A moment hierarchy for Mn₉ as a ring of 3 diamonds

All 9 sites are Mn²⁺ (s = 5/2). H = Σ J Sᵢ·Sⱼ over 15 bonds (model values, cm⁻¹):
J = 4 on 1–2, 1–3, 1–8, 1–9, 2–3, 2–4, 3–4, 4–5, 4–6, 5–6, 5–7, 6–7, 7–8, 7–9, 8–9
It has 1.0×10⁷ states and 48 site symmetries. Enclose its ground-state energy E₀.

Bounds, including those in the coupled state's steps, are rounded outwards (lower ones down, upper ones up). Gaps and percentages come from the printed bounds.

Luttinger–Tisza. As a matrix, J + diag(μ) ⪰ 0 for μ = 16 on {1,4,7} and 4 on {2,3,5,6,8,9}. Then H + ½Σ μSᵢ² is a sum of squares, and E₀ ≥ −½Σ μ s(s+1) = −½(3×16×8.75 + 6×4×8.75) ≥ −315.00. With s² instead, unentangled states have ⟨H⟩ ≥ −225.00.

Or split H into solvable pieces and their symmetry images, and add up the minima. S(A) sums the spins on the sites A:
  2 S₁·S(2,3,8,9) ≥ −2×(5/2)×(10 + 1) = −55; likewise S₄·S(2,3,5,6) and S₇·S(5,6,8,9)
  S(1,2,3)² ≥ (1/2)×(3/2) = 0.75; likewise S(1,8,9)², S(2,3,4)², S(4,5,6)², S(5,6,7)² and S(7,8,9)²
Pairs in several pieces get their full J: 2×2 = 4 on 1–2, 2–3 (and pairs equivalent by symmetry). Subtract the squares' s(s+1) terms, 18×8.75 = 157.5. So E₀ ≥ −3×55 + 6×0.75 − 157.5 = −318. Luttinger–Tisza's optimum would make 2 S₁·S(2,3,8,9) ≈ −70, below its minimum.

From above, couple spins of sizes a and b to c (a ⊗ b → c), step by step. In a coupled state Sᵢ acts as gᵢS(A) (projection theorem), with g = 1 at first. Joining A to B adds the energy K times the product S(A)·S(B), where K = Σ J gᵢgⱼ over the bonds between them:
  Align S(4,7) to 5: g = 1/2.
  Align S(5,6) to 5: g = 1/2, inner bonds 4×6.25 = 25.
  S₂ with S₃, 5/2 ⊗ 5/2 → 4: product (20 − 8.75 − 8.75)/2 = 1.25, K = 4, energy 5; g scales by 1/2 and 1/2.
  S₈ with S₉, 5/2 ⊗ 5/2 → 4: product (20 − 8.75 − 8.75)/2 = 1.25, K = 4, energy 5; g scales by 1/2 and 1/2.
  S(2,3) with S(8,9), 4 ⊗ 4 → 8: product (72 − 20 − 20)/2 = 16, K = 0, energy 0; g scales by 1/2 and 1/2.
  S₁ with S(2,3,8,9), 5/2 ⊗ 8 → 11/2: product (35.75 − 8.75 − 72)/2 = −22.5, K = 4×4×(1/4) = 4, energy −90; g scales by (8.75 − 22.5)/35.75 = −5/13 and 18/13.
  S(1,2,3,8,9) with S(5,6), 11/2 ⊗ 5 → 21/2: product (120.75 − 35.75 − 30)/2 = 27.5, K = 0, energy 0; g scales by (35.75 + 27.5)/120.75 = 11/21 and 10/21.
  S(1,2,3,5,6,8,9) with S(4,7), 21/2 ⊗ 5 → 11/2: product (35.75 − 120.75 − 30)/2 = −57.5, K = 4×4×(33/182)×(1/2) + 4×4×(5/21)×(1/2) = 916/273, energy < −192.93.
So E₀ ≤ 25 + 2×5 − 90 − 192.93 = −247.93, with S = 11/2.

Matrix-product states of spin 15/2 keeping 10, 30 and 54 multiplets (2 s) certify E₀ ≤ −252.22, −252.25 and −252.25. From below, minimize ⟨H⟩ over moments that obey ⟨O†O⟩ ≥ 0 for O in a growing span of operators, and two commutator conditions that any ground state meets. Quadratics are Sᵢ·Sⱼ, Sᵢ×Sⱼ and the symmetric traceless tensors SᵢᵃSⱼᵇ (also with i = j). Gaps are relative to the best trial energy, −252.25:
  the identity and the 9 spins, which is Luttinger–Tisza with the best μ (5 moments, <0.1 s): E₀ ≥ −315.00, gap 25%
  + quadratics on the 15 bonds (34 moments, <0.1 s): E₀ ≥ −256.80, gap 1.8%
  + quadratics on 30 pairs within distance 2 (51 moments, 0.1 s): E₀ ≥ −254.62, gap 0.94%
  + quadratics on all 36 pairs (52 moments, 0.1 s): E₀ ≥ −254.40, gap 0.85%
  + ⟨[H, Sᵢ·Sⱼ×Sₖ]⟩ = 0 (52 moments, <0.1 s): E₀ ≥ −254.36, gap 0.84%
  + ⟨[O†, [H, O]]⟩ ≥ 0 (52 moments, 0.2 s): E₀ ≥ −254.26, gap 0.80%
  + Sᵢ(Sⱼ·Sₖ) and Sᵢ·Sⱼ×Sₖ on connected sites (192 moments, 0.3 s): E₀ ≥ −253.57, gap 0.52%
So −28.175 ≤ E₀/9 ≤ −28.027. Entanglement gains at least −225 + 252.25 = 27.25 cm⁻¹, and the enclosure's width, 1.32, is 4.8% of that.

The quadratics gain 60.6 in reaching −254.40. That bound falls to −260.63 (10% of the gain lost) without Sᵢ·Sⱼ, falls to −299.64 (75% of the gain lost) without Sᵢ×Sⱼ and falls to −254.45 (under 1% of the gain lost) without the tensors.

Uncertified mean ⟨Sᵢ·Sⱼ⟩ in the last relaxation (trial state in brackets):
  distance 1: −6.24 (−6.82) on 12 pairs like 1–2, 3.81 (6.25) on 3 pairs like 2–3
  distance 2: 5.92 (5.93) on 3 pairs like 1–4, 5.00 (6.09) on 12 pairs like 2–5
  distance 3: −5.33 (−5.88) on 6 pairs like 1–5
The pieces' gap of 26% arises as the trial state's unrounded correlations give 2 S₁·S(2,3,8,9) ≈ −54.54 against −55 and S(1,2,3)² ≈ 11 against 0.75.

With ⟨H⟩ at most the trial energy, quadratics and commutators certify that in any ground state ⟨Sᵢ·Sⱼ⟩, averaged over the 3 pairs like 2–3, is in [0.94, 6.25], out of [−8.75, 6.25]. Likewise 23.3 ≤ S(S+1) ≤ 63.9, so the total spin is between 9/2 and 15/2.